Where the heavier nuclei go in HeH₅⁶⁺ as a piece of the simple cubic lattice

Sites 1–6 are fixed at (0,1,1), (1,0,1), (1,1,1), (2,1,0), (2,1,1) and (3,1,1), in units of 0.7. Arrangement I has He on 1; II has He on 2; III has He on 3. The other sites hold protons. An electron in ℝ³ has H = −½Δ − Σ Zᵢ/rᵢ in atomic units, Zᵢ being the 6 charges and rᵢ its distances to them. How do I, II and III rank by the ground energy E, and by E + U with the nuclear repulsion U?

Bounds are rounded outwards (lower ones down, upper ones up). Differences and the percentage come from the printed bounds.

First, each one's point group, its repulsion, and the upper bound from an atomic orbital exp(−Zᵢrᵢ) on the best site:
I (C₁): U = 6/0.7 + 5/√0.98 + 1/√1.47 + 3/1.4 + 3/√2.45 + 2/2.1 is in [19.4588, 19.4589]. Site 1 feels the potential 1/0.7 + 1/0.990 + 1/1.4 + 1/1.57 + 1/2.1 ≈ 4.27, and gives E ≤ −5.98.
II (C₁): U = 6/0.7 + 6/√0.98 + 2/√1.47 + 2/1.4 + 3/√2.45 + 1/2.1 is in [20.1033, 20.1034]. Site 2 feels the potential 1/0.7 + 2/0.990 + 1/1.21 + 1/1.57 ≈ 4.91, and gives E ≤ −6.56.
III (C₁): U = 8/0.7 + 5/√0.98 + 1/√1.47 + 3/1.4 + 2/√2.45 + 1/2.1 is in [21.2009, 21.2010]. Site 3 feels the potential 3/0.7 + 1/0.990 + 1/1.4 ≈ 6.01, and gives E ≤ −7.31.

By Lieb's monotonicity theorem, E can't fall if none of the 15 distances shrinks. No matching of equal nuclei does that for any two of I, II and III.

Write E = −k²/2. Relative to −½Δ + k²/2, each k/rᵢ has the eigenvalue 1/n on the nth shell of Sturmians (hydrogen orbitals with exponent k) about its site. Raising these to 1/(N+1) past shell N can only strengthen the attraction, and dropping them only weaken it, so finite matrices enclose E (Birman–Schwinger). The table has these enclosures, and how many of the 3 pairs they order.
N | I | II | III | by E | by E+U | time
2 | [−7.72, −5.47] | [−7.94, −5.82] | [−8.34, −6.17] | 0 | 0 | 70 ms
4 | [−7.13, −6.87] | [−7.46, −7.24] | [−7.88, −7.63] | 3 | 3 | 0.1 s
6 | [−7.075, −7.014] | [−7.416, −7.361] | [−7.833, −7.772] | 3 | 3 | 0.6 s
8 | [−7.064, −7.037] | [−7.406, −7.381] | [−7.823, −7.796] | 3 | 3 | 3.5 s

With the best bounds above, the differences in E are II − III in [0.390, 0.442] and I − II in [0.317, 0.369]. So III < II < I. The widest enclosure is 3.7% of the least difference between III and I, 0.732. The differences in E + U are II − I in [0.275, 0.328] and III − II in [0.655, 0.708]. So I < II < III.